Density-matrix bounds for the vinylamine radical cation (H₂CCHNH₂⁺) as it twists about C1–C2, (5e, 5o)

The model geometry is planar Cs, with these bond lengths in Å: C1–C2 1.41; C2–N 1.31; C1–H1 1.09; C1–H2 1.09; C2–H3 1.09; N–H4 1.02; N–H5 1.02. Angles: N–C2–C1 123°, H3–C2–C1 120°, H1–C1–C2 122°, H2–C1–C2 120°, H4–N–C2 121°, H5–N–C2 122°. Dihedrals: N–C2–C1–H1 0°, H4–N–C2–C1 180°. From there the two halves turn rigidly about C1–C2, until the dihedral H1–C1–C2–N is θ = 0°, 20°, 40°, 55°, 70°, 80° and 90°. At each point H is the Coulomb Hamiltonian of 5 electrons in the 5 natural orbitals of a doublet CASSCF/def2-SVP solution, with 9 inner orbitals kept full. This finite model is defined by its integrals in double precision, and its lower bounds say nothing about the continuum.

Orbitals at 0° (main atomic weights):
1: σ(C1–C2); C 2p 75%, C2 2s 13%
2: π(C2–N); N 2p 56%, C2 2p 37%
3: mixed π; C1 2p 66%, N 2p 25%
4: π*(C1–C2, C2–N); C2 2p 54%, C1 2p 25%
5: σ*(C1–C2); C1 2p 30%, C2 2p 25%, C1 2s 21%

E(θ) is H's lowest doublet eigenvalue, in millihartree (mEh) from −132.713 hartree. The correlation energy will mean its depth below Φ, the high-spin determinant of these orbitals with most weight in that state. How do the lower bounds hold up along this path, and what do they prove about its shape?

Energy bounds are rounded outwards (lower ones down, upper ones up). The gaps and percentages that follow come from the printed numbers, and are rounded up where marked ≤.

⟨H⟩ is linear in the one- and two-electron density matrices (the moments), so its minimum under conditions that every state obeys is a lower bound, here certified in interval arithmetic. The minimizing moments are called the optimum. With annihilators a, occupations n = a†a and their total N, ⟨B†B⟩ ≥ 0 for any linear combination B of monomials aa (D), a†a† (Q) or a†a (G). For aaa (T1) or a†aa (T2), the three-electron terms cancel in ⟨B†B + BB†⟩ ≥ 0. With S_z = S = 1/2, the sum rules are ⟨X(N↑ − 3)⟩ = ⟨X(N↓ − 2)⟩ = ⟨XS₊⟩ = 0 for X = 1 or a†a.

Full CI gives the trial state Ψ, which is numerically exact, so the gaps below are the lower bounds' own slack.
θ | natural occupations | weight of Φ | correlation energy | E ≤
0° | 1.98 1.94 1.00 0.06 0.02 | 0.95 | 53.7 | −53.303
20° | 1.98 1.94 1.00 0.06 0.02 | 0.95 | 52.1 | −50.188
40° | 1.98 1.94 1.00 0.05 0.02 | 0.96 | 48.0 | −42.197
55° | 1.99 1.94 1.00 0.06 0.01 | 0.96 | 44.8 | −35.183
70° | 1.99 1.94 1.00 0.06 0.01 | 0.96 | 43.0 | −29.507
80° | 1.99 1.94 1.00 0.06 0.01 | 0.96 | 42.6 | −27.245
90° | 1.99 1.94 1.00 0.06 0.01 | 0.96 | 42.5 | −26.453

Lower bounds, with each gap as a share of the correlation energy:
θ | DQ | DQG | DQG+T1 | DQG+T1+T2
0° | −123.0 (130%) | −55.267 (3.7%) | −53.537 (0.44%) | −53.330 (0.050%)
20° | −116.2 (127%) | −52.129 (3.7%) | −50.404 (0.41%) | −50.212 (0.046%)
40° | −97.4 (115%) | −44.058 (3.9%) | −42.364 (0.35%) | −42.213 (0.033%)
55° | −78.5 (97%) | −36.925 (3.9%) | −35.302 (0.27%) | −35.191 (0.018%)
70° | −60.2 (71%) | −31.133 (3.8%) | −29.583 (0.18%) | −29.512 (0.012%)
80° | −52.0 (58%) | −28.811 (3.7%) | −27.306 (0.14%) | −27.248 (0.0070%)
90° | −48.9 (53%) | −27.954 (3.5%) | −26.505 (0.12%) | −26.455 (≤ 0.0048%)
mean seconds | 0.09 | 0.2 | 0.3 | 1.7

Next is the DQG optimum, uncertified. An eigenvalue is the least value of a condition's mean square over B with coefficients of norm 1 (– if above −10⁻⁵).
θ | DQG gap | largest difference from Ψ's occupations | T1 eigenvalue | T2 eigenvalue | gap closed by T1
0° | 1.964 | 0.0035 | −0.0025 | −0.0036 | 88%
20° | 1.941 | 0.0035 | −0.0025 | −0.0036 | 89%
40° | 1.861 | 0.0034 | −0.0023 | −0.0032 | 91%
55° | 1.742 | 0.0030 | −0.0022 | −0.0030 | 93%
70° | 1.626 | 0.0021 | −0.0020 | −0.0031 | 95%
80° | 1.566 | 0.0018 | −0.0019 | −0.0033 | 96%
90° | 1.501 | 0.0018 | −0.0020 | −0.0035 | 97%

At 0°, where the DQG gap is largest in mEh, Ψ has the leading weights |22100⟩ 0.950, |21110⟩ 0.021, |20120⟩ 0.012 (digits are occupations of that point's natural orbitals, in order). The DQG optimum violates T1, for example on orbitals 1 [σ(C1–C2)], 3 [mixed π] and 5 [σ*(C1–C2)]. Take B₁ = a₅↓a₅↑a₃↑ and B₂ = a₅↑a₃↓a₁↑ (braces are anticommutators).
rounded mean of | Ψ | DQG
{B₁†, B₁} = n₃↑n₅↑n₅↓ + (1−n₃↑)(1−n₅↑)(1−n₅↓) = 1 − n₃↑ − n₅↑ − n₅↓ + n₃↑n₅↑ + n₃↑n₅↓ + n₅↑n₅↓ | 0.0190 | 0.0191
{B₂†, B₂} = n₁↑n₃↓n₅↑ + (1−n₁↑)(1−n₃↓)(1−n₅↑) | 0.0007 | 0.0000
{B₁†, B₂} = −[n₅↑ + (1−n₅↑)]a†₃↑a†₅↓a₃↓a₁↑ = −a†₃↑a†₅↓a₃↓a₁↑ | −0.0030 | −0.0047
In the last column B₂ has a mean square of about zero, which by Cauchy–Schwarz leaves no room for such a cross term. For B = B₁ + 3B₂, ⟨B†B + BB†⟩ = 0.0191 + 9×0.0000 − 6×0.0047 = −0.0091, against 0.0073 in Ψ. Alone, this 2×2 block gives E ≥ −55.185, closing 4.2% of the gap.

That optimum also violates T2, for example on orbitals 1 [σ(C1–C2)], 3 [mixed π] and 5 [σ*(C1–C2)]. Take B₁ = a†₃↓a₅↑a₃↑ and B₂ = a†₅↓a₅↑a₁↑.
rounded mean of | Ψ | DQG
{B₁†, B₁} = n₃↑(1−n₃↓)n₅↑ + (1−n₃↑)n₃↓(1−n₅↑) = n₃↓ − n₃↑n₃↓ + n₃↑n₅↑ − n₃↓n₅↑ | 0.0199 | 0.0211
{B₂†, B₂} = n₁↑n₅↑(1−n₅↓) + (1−n₁↑)(1−n₅↑)n₅↓ | 0.0009 | 0.0003
{B₁†, B₂} = −[n₅↑ + (1−n₅↑)]a†₃↑a†₅↓a₃↓a₁↑ = −a†₃↑a†₅↓a₃↓a₁↑ | −0.0030 | −0.0047
In the last column the cross term's size exceeds the Cauchy–Schwarz limit √(0.0211×0.0003) = 0.0025. For B = B₁ + 3B₂, ⟨B†B + BB†⟩ = 0.0211 + 9×0.0003 − 6×0.0047 = −0.0044, against 0.0100 in Ψ. Alone, this 2×2 block gives E ≥ −55.212, closing 2.8% of the gap.

At 90°, Ψ has the leading weights |22100⟩ 0.962, |20120⟩ 0.030, |02102⟩ 0.0050. The DQG optimum violates T2, for example on orbitals 1 [σ(C1–C2)], 2 [π(C2–N)], 4 [π*(C2–N)] and 5 [σ*(C1–C2)]. Take B₁ = a†₄↑a₅↓a₅↑ and B₂ = a†₂↑a₅↓a₁↑.
rounded mean of | Ψ | DQG
{B₁†, B₁} = (1−n₄↑)n₅↑n₅↓ + n₄↑(1−n₅↑)(1−n₅↓) = n₄↑ − n₄↑n₅↑ − n₄↑n₅↓ + n₅↑n₅↓ | 0.0354 | 0.0346
{B₂†, B₂} = n₁↑(1−n₂↑)n₅↓ + (1−n₁↑)n₂↑(1−n₅↓) | 0.0009 | 0.0000
{B₁†, B₂} = [n₅↓ + (1−n₅↓)]a†₂↑a†₅↑a₄↑a₁↑ = a†₂↑a†₅↑a₄↑a₁↑ | −0.0039 | −0.0062
In the last column B₂ has a mean square of about zero, which by Cauchy–Schwarz leaves no room for such a cross term. For B = B₁ + 4B₂, ⟨B†B + BB†⟩ = 0.0346 + 16×0.0000 − 8×0.0062 = −0.0150, against 0.0186 in Ψ. Alone, this 2×2 block, the better of two tried, gives E ≥ −27.925, closing 1.9% of the gap.

One point's lower bound and another's upper bound enclose E(90°) − E(0°), which the trial energies put at 26.85.
conditions | at least | at most | width over that
DQG | −27.954 − (−53.303) = 25.349 | −26.453 − (−55.267) = 28.814 | 13%
DQG+T1 | −26.505 − (−53.303) = 26.798 | −26.453 − (−53.537) = 27.084 | 1.1%
DQG+T1+T2 | −26.455 − (−53.303) = 26.848 | −26.453 − (−53.330) = 26.877 | 0.11%
DQG proves that 0° is the lowest of these points in this orbital space, whereas DQ cannot rule out 20°, 40°, 55° or 70°.